A sum of squares for free fermions on a ring of seven sites

The c are fermion operators, and n = c†c. There are N particles. Enclose the lowest eigenvalue E₀ of
  (a) H = (c†₁c₂ + c†₁c₇ + c†₂c₃ + c†₃c₄ + c†₄c₅ + c†₅c₆ + c†₆c₇ + h.c.); N = 5
  (b) H = −(c†₁c₂ + c†₁c₇ + c†₂c₃ + c†₃c₄ + c†₄c₅ + c†₅c₆ + c†₆c₇ + h.c.); N = 3

Bounds are rounded outwards (lower ones down, upper ones up). Unless stated otherwise, percentages come from the rounded numbers as printed.

(a) The aim is to write the energy as a constant plus squares A†A, whose means cannot be negative. H is unchanged by complex conjugation and the site permutations (1 2 3 4 5 6 7) and (1 2)(3 7)(4 6). Average the ground state over the group that these generate, and write ≃ between operators that then have equal means. Then H ≃ 14c†₁c₂. Take
  A₁ = c₁ + c₂ + c₃ + c₄ + c₅ + c₆ + c₇
    A₁†A₁ = n₁ + n₂ + n₃ + n₄ + n₅ + n₆ + n₇ + (c†₁c₂ + c†₁c₃ + c†₁c₄ + c†₁c₅ + c†₁c₆ + c†₁c₇ + c†₂c₃ + c†₂c₄ + c†₂c₅ + c†₂c₆ + c†₂c₇ + c†₃c₄ + c†₃c₅ + c†₃c₆ + c†₃c₇ + c†₄c₅ + c†₄c₆ + c†₄c₇ + c†₅c₆ + c†₅c₇ + c†₆c₇ + h.c.) ≃ 7n₁ + 14c†₁c₂ + 14c†₁c₃ + 14c†₁c₄
  A₂ = c†₂ − 2c†₄ + 4c†₅ − 2c†₆
    A₂†A₂ = 25 − n₂ − 4n₄ − 16n₅ − 4n₆ + (2c†₂c₄ − 4c†₂c₅ + 2c†₂c₆ + 8c†₄c₅ − 4c†₄c₆ + 8c†₅c₆ + h.c.) ≃ 25 − 25n₁ + 32c†₁c₂ − 4c†₁c₃ − 4c†₁c₄
  (Σn − 5) ≃ −5 + 7n₁, whose mean is 0
Let W = 2A₁†A₁ + 7A₂†A₂ + 23(Σn − 5), and compare it with the energy term by term:
operator | coefficient in W | in 18H
c†₁c₂ | 2·14 + 7·32 = 252 | 252
n₁ | 2·7 + 7·(−25) + 23·7 = 0 | 0
c†₁c₃ | 2·14 + 7·(−4) = 0 | 0
c†₁c₄ | 2·14 + 7·(−4) = 0 | 0
1 | 7·25 + 23·(−5) = 60 | 0
So 18H ≃ W − 60. As ⟨W⟩ ≥ 0, E₀ ≥ −10/3 ≥ −3.3334.

For an upper bound, take the product (unnormalized; a ket lists its sites' occupations, and its own creation operators stand in the order of those sites):
  2|110⟩ − 2|101⟩ + 3|011⟩ on sites 1, 2 and 7, with ⟨c†₁c₂⟩ = ⟨c†₁c₇⟩ = −6/17
  2|1110⟩ − 3|1101⟩ + 3|1011⟩ − 2|0111⟩ on sites 3, 4, 5 and 6, with ⟨c†₃c₄⟩ = ⟨c†₅c₆⟩ = −3/13, ⟨c†₄c₅⟩ = −9/26
The blocks are created one after another. Between two of them, hopping has mean 0, and densities are independent. This gives 4·(−6/17) + 4·(−3/13) + 2·(−9/26) = −669/221 from the hopping. So ⟨H⟩ = −669/221 ≤ −3.0271.

Hence −3.3334 ≤ E₀ ≤ −3.0271, a gap of 10% of the energy that the trial state gains by hopping (3.027). Numerically (uncertified) E₀ ≈ −3.2470, so the upper bound has 72% of the slack. Of the unrounded lower bound's slack in the ground state, in shares rounded to add up, the squares in turn hold 0%, 100%.

(b) Average as before. Then H ≃ −14c†₁c₂. Take
  A₁ = 2c₂ − 5c₄ + 8c₅ − 5c₆
    A₁†A₁ = 4n₂ + 25n₄ + 64n₅ + 25n₆ − (10c†₂c₄ − 16c†₂c₅ + 10c†₂c₆ + 40c†₄c₅ − 25c†₄c₆ + 40c†₅c₆ + h.c.) ≃ 118n₁ − 160c†₁c₂ + 30c†₁c₃ + 12c†₁c₄
  A₂ = 2c†₃ + 3c†₄ + 3c†₅ + 3c†₆
    A₂†A₂ = 31 − 4n₃ − 9n₄ − 9n₅ − 9n₆ − (6c†₃c₄ + 6c†₃c₅ + 6c†₃c₆ + 9c†₄c₅ + 9c†₄c₆ + 9c†₅c₆ + h.c.) ≃ 31 − 31n₁ − 48c†₁c₂ − 30c†₁c₃ − 12c†₁c₄
  (Σn − 3) ≃ −3 + 7n₁, whose mean is 0
Let W = 2A₁†A₁ + 2A₂†A₂ − 25(Σn − 3):
operator | in W | in 30H
c†₁c₂ | 2·(−160) + 2·(−48) = −416 | −420
n₁ | 2·118 + 2·(−31) − 25·7 = −1 | 0
c†₁c₃ | 2·30 + 2·(−30) = 0 | 0
c†₁c₄ | 2·12 + 2·(−12) = 0 | 0
1 | 2·31 − 25·(−3) = 137 | 0
So 30H ≃ W − 137 + n₁ − 4c†₁c₂. As ⟨W⟩ ≥ 0 and products of n's have means in [0, 1] and the other terms in [−½, ½], E₀ ≥ (−137 − 2)/30 = −139/30 ≥ −4.6334.

For an upper bound, take the product:
  3|100⟩ + 2|010⟩ + 2|001⟩ on sites 1, 2 and 7, with ⟨c†₁c₂⟩ = ⟨c†₁c₇⟩ = 6/17
  |1100⟩ + 2|1010⟩ + 2|1001⟩ + 2|0110⟩ + 2|0101⟩ + |0011⟩ on sites 3, 4, 5 and 6, with ⟨c†₃c₄⟩ = ⟨c†₅c₆⟩ = 4/9, ⟨c†₄c₅⟩ = 2/9
This gives −4·(6/17) − 4·(4/9) − 2·(2/9) = −556/153 from the hopping. So ⟨H⟩ = −556/153 ≤ −3.6339.

Hence −4.6334 ≤ E₀ ≤ −3.6339, a gap of 28% of the energy that the trial state gains by hopping (3.634). Numerically E₀ ≈ −4.4940, so the upper bound has 86% of the slack. The squares hold 10%, 62%, and the leftover terms 28%.